Charge transfer with seven strictly correlated electrons on 8 sites of a simple cubic lattice

A finite lattice model has seven electrons, at most two per site. The sites are A (1,0,0), B (0,0,1), C (1,0,1), D (1,1,1), E (2,1,1), F (1,2,1), G (1,0,2), H (1,1,2). The softened Coulomb pair energy 240/(r + 1) is rounded to w = 120, 99, 88, 80, 74 at squared distances r² = 1, 2, 3, 4, 5. A pair on one site has w = 240. For 0 ≤ x ≤ 1 the mean occupations are ρ = A 0.1 + x, B 0.3 + x, C 0.8, D 0.8, E 0.6, F 0.5, G 2 − x, H 1.9 − x. A plan is a mixture of configurations (lists of occupied sites) with these means, and V(x) is the least mean repulsion of any plan.

The pair energies are
    A   B   C   D   E   F   G   H
A 240  99 120  99  88  74  80  74
B     240 120  99  74  74  99  88
C         240 120  99  80 120  99
D             240 120 120  99 120
E                 240  99  88  99
F                     240  74  99
G                         240 120
H                             240

Lower bounds. For a potential u on the sites, let c be the least of repulsion minus summed u over the 1016 configurations. Averaging over a plan gives V(x) ≥ c + Σ u_i ρ_i(x), a line of slope u_A + u_B − u_G − u_H. Each u below is optimal at the stated x, and a configuration that attains c is in brackets.
1. At x = 0, u = (0, 52, 162, 176, 66, 19, 271, 271) has c = 2231 − 1170 = 1061 (ACDFGGH) and Σuρ = 1392 − 490x, so V ≥ 2453 − 490x.
2. At x = 1, u = (187, 220, 199, 157, 47, 0, 205, 93) has c = 2107 − 1091 = 1016 (AABCFGH) and Σuρ = 984.4 + 109x, so V ≥ 2000.4 + 109x.
3. Lines 1 and 2 cross at x ≈ 0.76, where u = (14, 174, 172, 157, 47, 0, 220, 220) has c = 2124 − 1004 = 1120 (ABCDEGH) and Σuρ = 1203 − 252x, so V ≥ 2323 − 252x.
4. Lines 1 and 3 cross at x ≈ 0.55, where u = (14, 66, 172, 157, 47, 0, 220, 220) has c = 2124 − 896 = 1228 (ABCDEGH) and Σuρ = 1170.6 − 360x, so V ≥ 2398.6 − 360x.
5. Lines 2 and 3 cross at x ≈ 0.89, where u = (46, 206, 185, 157, 47, 0, 233, 220) has c = 2145 − 1115 = 1030 (ABBDEGH) and Σuρ = 1252.2 − 201x, so V ≥ 2282.2 − 201x.
6. Lines 1 and 4 cross at x ≈ 0.42, where u = (6, 58, 160, 153, 43, 0, 244, 248) has c = 2140 − 964 = 1176 (ABCFGHH) and Σuρ = 1253.4 − 428x, so V ≥ 2429.4 − 428x.
7. Lines 2 and 5 cross at x ≈ 0.91, where u = (176, 220, 199, 157, 47, 0, 233, 121) has c = 2287 − 1316 = 971 (AABDGGH) and Σuρ = 1092.5 + 42x, so V ≥ 2063.5 + 42x.
8. Lines 1 and 6 cross at x ≈ 0.38, where u = (0, 52, 154, 172, 62, 19, 263, 267) has c = 2172 − 1079 = 1093 (ABDEGGH) and Σuρ = 1356.4 − 478x, so V ≥ 2449.4 − 478x.
9. Lines 4 and 6 cross at x ≈ 0.45, where u = (6, 58, 160, 153, 43, 0, 216, 220) has c = 2140 − 880 = 1260 (ABCFGHH) and Σuρ = 1144.2 − 372x, so V ≥ 2404.2 − 372x.
10. Lines 2 and 7 cross at x ≈ 0.94, where u = (187, 220, 199, 157, 47, 0, 222, 110) has c = 2107 − 1125 = 982 (AABCFGH) and Σuρ = 1050.7 + 75x, so V ≥ 2032.7 + 75x.

Upper bounds. At both ends, and wherever the highest line changes, a plan attains it:
x = 0: 0.3 CDEGGHH + 0.3 CDFGGHH + 0.2 BDEGGHH + 0.1 ACFGGHH + 0.1 BCEFGGH costs 0.3·2549 + 0.3·2502 + 0.2·2439 + 0.1·2326 + 0.1·2173 = 2453.
Lines 1 and 8, x = 3.6/12 = 0.3: 0.3 BCDEGHH + 0.2 ADEGGHH + 0.2 BCDFGGH + 0.1 ACDFGGH + 0.1 ACFGGHH + 0.1 BCEFGGH costs 0.3·2330 + 0.2·2387 + 0.2·2283 + 0.1·2231 + 0.1·2326 + 0.1·2173 = 2306.
Lines 8 and 6, x = 20/50 = 0.4: 0.3 BCDEGHH + 0.2 ABDEGGH + 0.2 ACDFGGH + 0.1 ACFGGHH + 0.1 BCDFGGH + 0.1 BCEFGHH costs 0.3·2330 + 0.2·2172 + 0.2·2231 + 0.1·2326 + 0.1·2283 + 0.1·2177 = 2258.2.
Lines 6 and 9, x = 25.2/56 = 0.45: 0.3 BCDEGHH + 0.25 ACDFGGH + 0.2 ABDEGGH + 0.1 ABCFGHH + 0.05 BCDFGGH + 0.05 BCEFGGH + 0.05 BCEFGHH costs 0.3·2330 + 0.25·2231 + 0.2·2172 + 0.1·2140 + 0.05·2283 + 0.05·2173 + 0.05·2177 = 2236.8.
Lines 9 and 4, x = 5.6/12 = 7/15: 0.3 BCDEGHH + 7/30 ACDFGGH + 0.2 ABDEGGH + 2/15 ABCFGHH + 1/15 BCEFGGH + 1/30 BCDEFGH + 1/30 BCDFGGH costs 0.3·2330 + (7/30)·2231 + 0.2·2172 + (2/15)·2140 + (1/15)·2173 + (1/30)·2110 + (1/30)·2283 = 2230.6.
Lines 4 and 3, x = 75.6/108 = 0.7: 0.4 ABCDFGH + 0.2 ABCEGHH + 0.2 ABDEGGH + 0.1 BCDEFGH + 0.1 BCDEGGH costs 0.4·2077 + 0.2·2187 + 0.2·2172 + 0.1·2110 + 0.1·2330 = 2146.6.
Lines 3 and 5, x = 40.8/51 = 0.8: 0.4 ABCDFGH + 0.2 ABDEGGH + 0.1 ABCDEGH + 0.1 ABCEFGH + 0.1 ABCEGHH + 0.1 BBCDEGH costs 0.4·2077 + 0.2·2172 + 0.1·2124 + 0.1·1967 + 0.1·2187 + 0.1·2284 = 2121.4.
Lines 5 and 7, x = 218.7/243 = 0.9: 0.3 ABCDEGH + 0.3 ABCDFGH + 0.2 ABBDEGH + 0.1 ABCEFGH + 0.1 ABCFGGH costs 0.3·2124 + 0.3·2077 + 0.2·2145 + 0.1·1967 + 0.1·2153 = 2101.3.
Lines 7 and 10, x = 30.8/33 = 14/15: 1/3 ABCDFGH + 7/30 ABCDEGH + 1/6 ABBDEGH + 2/15 ABCEFGH + 1/15 ABBCEGH + 1/30 AABDGGH + 1/30 ABCDFGG costs (1/3)·2077 + (7/30)·2124 + (1/6)·2145 + (2/15)·1967 + (1/15)·2187 + (1/30)·2287 + (1/30)·2189 = 2102.7.
Lines 10 and 2, x = 32.3/34 = 0.95: 0.3 ABCDFGH + 0.25 ABCDEGH + 0.2 ABBDEGH + 0.1 ABCEFGH + 0.05 AABCFGH + 0.05 ABBCEGH + 0.05 ABCDFGG costs 0.3·2077 + 0.25·2124 + 0.2·2145 + 0.1·1967 + 0.05·2107 + 0.05·2187 + 0.05·2189 = 2103.95.
x = 1: 0.3 ABCDEGH + 0.3 ABCDFGH + 0.2 ABBDEGH + 0.1 AABCFGH + 0.1 ABBCEFG costs 0.3·2124 + 0.3·2077 + 0.2·2145 + 0.1·2107 + 0.1·2094 = 2109.4.
Mixing neighbouring plans attains it in between, so V is exact throughout. Its greatest sag below its end-to-end chord is 65.88, and relative to that the largest gap was 76% with 2 lines, 25% with 3, 7.2% with 4, 3.6% with 5, 3.3% with 6, 1.5% with 7 and 0.42% with 8 or 9.

At a kink two potentials are optimal, so their difference stops a combination of counts n from fluctuating:
x | slope | in every optimal plan
0.3 | −490 → −478 | n(ABF) − n(CG) = −1
0.4 | −478 → −428 | n(ABC) = 2
0.45 | −428 → −372 | n(GH) = 3
7/15 | −372 → −360 | 2n(C) + n(AB) − n(FH) = 1
0.7 | −360 → −252 | n(B) = 1
0.8 | −252 → −201 | 32n(AB) + 13n(CG) = 90
0.9 | −201 → 42 | 130n(A) + 14n(BC) − 99n(H) = 59, and also n(A) = 1
14/15 | 42 → 75 | n(A) − n(GH) = −1
0.95 | 75 → 109 | n(GH) = 2
For any bias b between −201 and 42, V(x) − bx is least at x = 0.9.